Handy–Bessis bounds for a superconducting island with Josephson energy −20 cos φ − 4 cos 2φ

A superconducting island has H = 4n² + V in units of its charging energy e²/2C, with V = −20 cos φ − 4 cos 2φ. The phase φ has period 2π, and n = −i d/dφ counts Cooper pairs, with no cut-off. V has a local minimum of −24.0 at φ = 0; a local maximum of 16.0 at φ = π. Bound the lowest level, E₀.

Bounds, including derived ones, are rounded outwards (lower ones down, upper ones up). Widths come from the printed numbers.

The lowest state has no node, so cₜ = ∫ψ cos tφ dφ are the moments of a positive measure. For a test function h, (H − E)h = R with
  R = −4h″ + (−20 cos φ − 4 cos 2φ − E)h.
At E = E₀, ∫Rψ dφ = 0. Taking h = cos tφ gives
  −2cₜ₊₂ − 10cₜ₊₁ + [4t² − E]cₜ − 10cₜ₋₁ − 2cₜ₋₂ = 0
With c₀ = 1, in terms of E and c₁,
  c₂ = −0.25E − 5c₁
  c₃ = −5 + 1.25E + 26c₁ − 0.5Ec₁
  c₄ = 24 − 8.25E + 0.125E² − 175c₁ + 5Ec₁
  c₅ = −210 + 67.5E − 1.25E² + 1367c₁ − 47Ec₁ + 0.25E²c₁
  c₆ = (29488 − 9912E + 230E² − E³ − 200960c₁ + 7760Ec₁ − 60E²c₁)/16

Their Toeplitz matrix must be positive. Where that fails, some h has R > 0, which the integral above forbids at E₀. At E = −19,
  h = 2 + cos 2φ
  h″ = −4 cos 2φ
  R = 36 − 50 cos φ + 27 cos 2φ − 10 cos 3φ − 2 cos 4φ
R is positive, with minimum 1.0 at φ = 0. As h > 0 too, the local energy E + R/h exceeds E, and E₀ > −19 (Barta).
At E = −16.3,
  h = 17 + 19.5 cos φ + 11 cos 2φ + 2 cos 3φ + cos 4φ
  h″ = −19.5 cos φ − 44 cos 2φ − 18 cos 3φ − 16 cos 4φ
  R = 60.1 − 97.15 cos φ + 70.3 cos 2φ − 54.4 cos 3φ + 38.3 cos 4φ − 14 cos 5φ − 2 cos 6φ
R is positive, with minimum 0.25 at φ ≈ ±0.905. Also h > 0, so E₀ > −16.3.
At E = −15.9,
  h = −15.5 − 27 cos φ − 11 cos 2φ − 3 cos 3φ − cos 4φ
  h″ = 27 cos φ + 44 cos 2φ + 27 cos 3φ + 16 cos 4φ
  R = 45.55 − 57.3 cos φ + 13.1 cos 2φ + 18.3 cos 3φ − 27.9 cos 4φ + 16 cos 5φ + 2 cos 6φ
R is positive, with minimum 0.43 at φ ≈ ±0.488. Here h changes sign at φ ≈ ±1.98. Kept only where h < 0, so that hR < 0, the test function is a trial state of energy below E, so E₀ < −15.9.
The table has the best bounds found as more moments are used, each with an exactly checked h. Diagonalization guides the search for E. The interval's width is relative to the first excitation energy, E₁ − E₀ ≈ 14.4.

moments up to | largest parity block | E₀ | width | seconds
harmonic 2 | 2 | [−24.1, 16.2] | 2.8 | 0.02
harmonic 4 | 3 | [−18.2, −10.8] | 0.51 | 0.02
harmonic 6 | 4 | [−16.27, −15.93] | 0.024 | 0.02
harmonic 8 | 5 | [−16.1211, −16.1127] | 5.8×10⁻⁴ | 0.03
harmonic 10 | 6 | [−16.11708, −16.11697] | 7.6×10⁻⁶ | 0.03
harmonic 12 | 7 | [−16.1170248, −16.1170239] | 6.3×10⁻⁸ | 0.04

Let E* be the lowest level for V = −20 cos φ − 2 cos 2φ. With test functions h,
  R = −4h″ + (−20 cos φ − 2 cos 2φ − E)h
  −cₜ₊₂ − 10cₜ₊₁ + [4t² − E]cₜ − 10cₜ₋₁ − cₜ₋₂ = 0
  c₂ = −0.5E − 10c₁
  c₃ = −10 + 5E + 103c₁ − Ec₁
  c₄ = 99 − 58E + 0.5E² − 1200c₁ + 20Ec₁
At E = −15.1,
  h = 27.6 + 34 cos φ + 16 cos 2φ + 3 cos 3φ + cos 4φ
  h″ = −34 cos φ − 64 cos 2φ − 27 cos 3φ − 16 cos 4φ
  R = 60.76 − 99.6 cos φ + 71.4 cos 2φ − 50.7 cos 3φ + 33.1 cos 4φ − 13 cos 5φ − cos 6φ
R is positive, with minimum 0.78 at φ ≈ ±0.936. Also h > 0, so E* > −15.1.
At E = −14.85,
  h = −26.2 − 42 cos φ − 16 cos 2φ − 4 cos 3φ − cos 4φ
  h″ = 42 cos φ + 64 cos 2φ + 36 cos 3φ + 16 cos 4φ
  R = 46.93 − 61.7 cos φ + 19.8 cos 2φ + 8.6 cos 3φ − 22.85 cos 4φ + 14 cos 5φ + cos 6φ
R is positive, with minimum 1.0 at φ ≈ ±0.433. Here h changes sign at φ ≈ ±2.16, so E* < −14.85.
Moments up to harmonic 12 put E* in [−14.9892134, −14.9892132], and E* − E₀ in [1.1278105, 1.1278116].